Ground state of 7 logarithmic charges on the real line beside 1 fixed charge

7 classical unit charges move on the real line, with the pair energy −ln|x − x′|. Each also has the energy U(x) = x²/2 − 3x − 2 ln|x|, from a displaced harmonic trap and a charge 2 fixed at 0. Find the lowest energy E₀, and how many charges lie on each side of 0.

Bounds, including the cost of any other n, are rounded outwards (lower ones down, upper ones up). Gaps come from the printed bounds.

With the order fixed, and the number n of charges left of 0, every term is convex, so the energy lies above its tangent plane and a stationary point is that sector's minimum. Following Stieltjes, let y = Π(x − x_i). The force on x_i from the other mobile charges is y″/(2y′), and must equal U′ = x − 3 − 2/x. So xy″ + (−2x² + 6x + 4)y′ vanishes at all 7 zeros of y, and is a multiple of y. The leading power fixes the factor as −14x + λ, with λ still free.

Moving −14xy to the left leaves a tridiagonal eigenvalue problem for λ:
1 ↦ 14x
x ↦ 12x² + 6x + 4
x² ↦ 10x³ + 12x² + 10x
x³ ↦ 8x⁴ + 18x³ + 18x²
x⁴ ↦ 6x⁵ + 24x⁴ + 28x³
x⁵ ↦ 4x⁶ + 30x⁵ + 40x⁴
x⁶ ↦ 2x⁷ + 36x⁶ + 54x⁵
x⁷ ↦ 42x⁷ + 70x⁶
The leading minors of λ minus this matrix, by the three-term recursion, are
λ
λ² − 6λ − 56
λ³ − 18λ² − 104λ + 672
λ⁴ − 36λ³ + 40λ² + 3624λ − 2016
λ⁵ − 60λ⁴ + 680λ³ + 6696λ² − 65696λ − 102144
λ⁶ − 90λ⁵ + 2240λ⁴ − 5064λ³ − 276176λ² + 998976λ + 3548160
λ⁷ − 126λ⁶ + 5264λ⁵ − 72744λ⁴ − 240752λ³ + 9494976λ² − 18224640λ − 105670656
λ⁸ − 168λ⁷ + 10416λ⁶ − 281232λ⁵ + 2500896λ⁴ + 20315520λ³ − 378348992λ² + 519907584λ + 3941425152

The last has 8 real roots. Each gives a y with a different n, as isolating its zeros in interval arithmetic shows, so every sector is covered. Σx and E use the unrounded zeros.
λ | Σx | zeros | n | E, at least
−9.617 | 25.809 | 1.353, 2.153, 2.904, 3.645, 4.402, 5.209, 6.142 | 0 | −49.935415
−2.534 | 22.267 | −0.831, 1.776, 2.628, 3.423, 4.216, 5.05, 6.005 | 1 | −47.4828
5.389 | 18.306 | −1.194, −0.524, 2.224, 3.128, 3.98, 4.853, 5.839 | 2 | −41.9482
14.194 | 13.903 | −1.492, −0.837, −0.367, 2.695, 3.666, 4.604, 5.635 | 3 | −33.2482
23.832 | 9.084 | −1.757, −1.11, −0.631, −0.275, 3.207, 4.274, 5.377 | 4 | −21.2273
34.239 | 3.881 | −1.998, −1.359, −0.875, −0.498, −0.216, 3.79, 5.037 | 5 | −5.6993
45.358 | −1.679 | −2.223, −1.591, −1.105, −0.715, −0.406, −0.175, 4.535 | 6 | 13.5618
57.14 | −7.57 | −2.435, −1.808, −1.322, −0.924, −0.598, −0.339, −0.146 | 7 | 36.8679
Each sector attains its E, so −49.935415 ≤ E₀ ≤ −49.935414, with n = 0. Any other n costs at least 2.4 more. For n = 0, y ≈ x⁷ − 25.81x⁶ + 276.8x⁵ − 1596x⁴ + 5321x³ − 10227x² + 10442x − 4343.

Cluster bounds, for comparison. Averaging over all subsets of m charges, E is 42/(m(m − 1)) times the mean energy of a subset in the weaker field tU, with t = (m − 1)/6. The same equation gives a subset's minimum. The last column is the gap per pair, relative to the unit coupling.
m | t | best positions | minimum | factor | lower bound | gap
2 | 1/6 | 2.079, 5.264 | −2.95822 | 21 | −62.123 | 58%
3 | 1/3 | 1.763, 3.641, 5.635 | −8.08559 | 7 | −56.600 | 32%
4 | 1/2 | 1.595, 2.968, 4.332, 5.838 | −15.37762 | 7/2 | −53.822 | 19%
5 | 2/3 | 1.487, 2.585, 3.644, 4.737, 5.972 | −24.79765 | 21/10 | −52.076 | 10%
6 | 5/6 | 1.41, 2.333, 3.209, 4.086, 5.01, 6.068 | −36.32224 | 7/5 | −50.852 | 4.4%